Eight quantum particles joined as the complete multipartite graph K(2, 2, 4): bounds from springs

Eight distinguishable particles of mass 1, except that number 8 has mass 4, move in the three-dimensional continuum at zero total momentum. They are bonded along 13, 14, 15, 16, 17, 18, 23, 24, 25, 26, 27, 28, 35, 36, 37, 38, 45, 46, 47, 48, and H = Σpᵢ²/2mᵢ + Σ_bonds v(r), with ħ = 1. Bound the ground-state energy E for v = −1/r and v = r⁴.

Bounds are rounded outwards (lower ones down, upper ones up), and the constants in their formulas in the safe direction. Percentages come from the printed numbers.

If the kinetic energy is at least Σap², with each p conjugate to its bond, then E is at least the sum of the lowest levels e(a) of ap² + v. The naive split divides each particle's 1/2m equally among its bonds. Any springs kr²/2 on the bonds give a split that wastes nothing: if their ground state has ⟨r²⟩ = (3/2)D on a bond, then a = kD²/2 and p = Σₗ⟨rₗ·r⟩pₗ/⟨r²⟩ (optimized Hall–Post). In the tables D, a and e are rounded down in turn, and sums count each bond of a row. For k = 1 the normal modes' z = ω² solve (z − 4)²(z − 6)²(z − 8)(z² − 9z + 11) = 0, and are 1.46, 4, 4, 6, 6, 7.54, 8, so Σω = ΣD ≈ 15.68.
bonds | naive a | D | a
13, 14, 23, 24 | 1/12 + 1/12 = 1/6 | 0.76180 | 0.29016
15, 16, 17, 25, 26, 27, 35, 36, 37, 45, 46, 47 | 1/12 + 1/8 = 5/24 | 0.84328 | 0.35556
18, 28, 38, 48 | 1/12 + 1/32 = 11/96 | 0.62867 | 0.19761

For v = −1/r, scaling gives e(a) = −0.25/a. The best springs obey k ∝ 1/D^(3/2), solved by iteration (0.07 s) and rounded.
bond | naive e | e at k = 1 | tuned k | D | a | e
13 (×4) | −1.500 | −0.862 | 0.63 | 0.9688 | 0.2956 | −0.846
15 (×12) | −1.200 | −0.704 | 0.48 | 1.1646 | 0.3255 | −0.769
18 (×4) | −2.182 | −1.266 | 1 | 0.7127 | 0.2539 | −0.985
Summing over bonds gives E ≥ −29.128 (naive), −16.960 (k = 1) and −16.552 (tuned k). Parabolas α + 0.667 kr²/2 that touch v lie above it, so envelope theory gives Σα + (3/2)Σω ≤ −22.050 + 18.002 × √0.667, and E ≤ −7.347. A Gaussian with variances sD has ⟨H⟩ ≤ 4.5003/s − 15.894/√s, so E ≤ −14.033 at s = 0.321. Write it as exp(−ρ²/4s). Any function of this hyperradius ρ sees at most −0.85720∇² − 70.197/ρ in 21 dimensions, the operator that reproduces those terms, so E ≤ −14.371.
Thus −16.552 ≤ E ≤ −14.371. Relative to the best upper bound, the three splits fall short by 103%, 18% and 15%, and the envelope misses by 49%. Tuning the springs closes 16% of the gap left at k = 1.

For v = r⁴, scaling gives e(a) ≥ 3.79967 a^(2/3). The best springs obey k ∝ D, solved by iteration (0.07 s) and rounded.
bond | naive e | e at k = 1 | tuned k | D | a | e
13 (×4) | 1.150 | 1.6653 | 0.92 | 0.78733 | 0.28514 | 1.6460
15 (×12) | 1.335 | 1.9070 | 1 | 0.85341 | 0.36415 | 1.9376
18 (×4) | 0.896 | 1.2890 | 0.79 | 0.67880 | 0.18200 | 1.2202
Summing over bonds gives E ≥ 24.204 (naive), 34.7012 (k = 1) and 34.7160 (tuned k). Parabolas α + 2.97 kr²/2 that touch v lie below it, so envelope theory gives Σα + (3/2)Σω ≥ −9.859 + 22.925 × √2.97, and E ≥ 29.649. A Gaussian with variances sD has ⟨H⟩ ≤ 5.7313/s + 195.94 s², so E ≤ 35.155 at s = 0.245. Functions of its hyperradius see at most −1.0917∇² + 0.40568 ρ⁴ in 21 dimensions, so E ≤ 35.054.
Thus 34.7160 ≤ E ≤ 35.054. Relative to the best upper bound, the three splits fall short by 31%, 1.0% and 0.96%, and the envelope misses by 15%. Tuning the springs closes 4% of the gap left at k = 1.